The Neumann gap of a polyomino of 16 squares

· A B · C ·
· D E F G ·
· H I · J K
L M · · · N
O P · · · ·

With ∂ψ/∂n = 0 on the boundary of these 16 unit squares, the continuum −∇² has λ₁ = 0. Bound λ₂. Does the Payne–Weinberger bound for convex regions survive?

Bounds are rounded outwards (lower ones down, upper ones up). Widths and ratios come from the printed bounds.

Let m be the mean of ψ on a square. Over adjacent pairs, Σ(m − m′)² ≤ ∫|∇ψ|², and the variance within the squares is at most ∫|∇ψ|²/π². Adding the variances between and within them gives 1/λ₂ ≤ 1/a + 1/π², where a is the gap of the squares' graph Laplacian.

Dropping AD, HI and OP leaves a tree. Join every pair of squares by its path. By Cauchy–Schwarz, 16/a is at most the largest total length of the paths through one link.

link | smaller side | sizes | each side's summed distances to it | total length
DE | DHLMOP | 6, 10 | 13, 22 | 6×10 + 10×13 + 6×22 = 322
EF | CFGJKN | 6, 10 | 12, 23 | 6×10 + 10×12 + 6×23 = 318
DH | HLMOP | 5, 11 | 8, 32 | 5×11 + 11×8 + 5×32 = 303
FG | CGJKN | 5, 11 | 7, 33 | 5×11 + 11×7 + 5×33 = 297
HM | LMOP | 4, 12 | 4, 43 | 4×12 + 12×4 + 4×43 = 268
GJ | JKN | 3, 13 | 3, 45 | 3×13 + 13×3 + 3×45 = 213
JK | KN | 2, 14 | 1, 58 | 2×14 + 14×1 + 2×58 = 158
LM | LO | 2, 14 | 1, 56 | 2×14 + 14×1 + 2×56 = 154
BE | AB | 2, 14 | 1, 38 | 2×14 + 14×1 + 2×38 = 118
KN | N | 1, 15 | 0, 72 | 15 + 72 = 87
LO | O | 1, 15 | 0, 70 | 15 + 70 = 85
MP | P | 1, 15 | 0, 58 | 15 + 58 = 73
AB | A | 1, 15 | 0, 52 | 15 + 52 = 67
CG | C | 1, 15 | 0, 50 | 15 + 50 = 65
EI | I | 1, 15 | 0, 40 | 15 + 40 = 55

So a ≥ 8/161 and λ₂ ≥ 0.0494. The full Laplacian has the diagonal (2, 2, 1, 3, 4, 2, 3, 3, 2, 2, 2, 2, 3, 1, 2, 2). With 0.083 taken off it, the pivots are 1.92, 1.40, 0.917, 2.20, 2.34, 1.49, 1.16, 2.22, 0.430, 0.765, 0.609, 1.92, −0.300, 4.26, 1.24, 0.00038. Only M's is negative, so a > 0.083 and λ₂ ≥ 0.0823. From above, try a bilinear ψ with these corner values:

  ·  −3  −2  −2  13  12   ·
  ·  −4  −3   1  11  13   ·
  ·  −7  −5   0  12  17  20
−16 −13  −9  −5  17  19  20
−16 −16 −15   ·   ·  21  21
−17 −17 −17   ·   ·   ·   ·

Summed from A to P, ∫|∇ψ|² = (12 + 46 + 12 + 52 + 136 + 730 + 120 + 208 + 244 + 156 + 34 + 36 + 168 + 16 + 6 + 16)/6 = 332, ∫ψ² = (330 + 100 + 5406 + 838 + 178 + 1660 + 6378 + 2704 + 934 + 9582 + 13012 + 8388 + 6402 + 14770 + 9804 + 9514)/36 = 2500 and ∫ψ = 3/2. Without its mean, ψ gives λ₂ ≤ 0.133. On triangles of diameter h, Crouzeix–Raviart elements with Liu's correction, and conforming linear ones, give these lower and upper bounds:

h | edges | lower | upper | width/upper | time
1 | 110 | 0.097 | 0.134 | 28% | 10 ms
1/2 | 412 | 0.105 | 0.120 | 13% | 20 ms
1/4 | 1592 | 0.1091 | 0.1150 | 5.1% | 50 ms
1/8 | 6256 | 0.1107 | 0.1131 | 2.1% | 0.3 s (also bounding λ₃ to λ₆)

The farthest corners are 5 apart across and 5 in height. For a convex region, Payne and Weinberger would give λ₂ ≥ π²/50 = 0.197. Here that is false: it is 1.74 times the upper bound 0.1131, and the bilinear trial state already refutes it.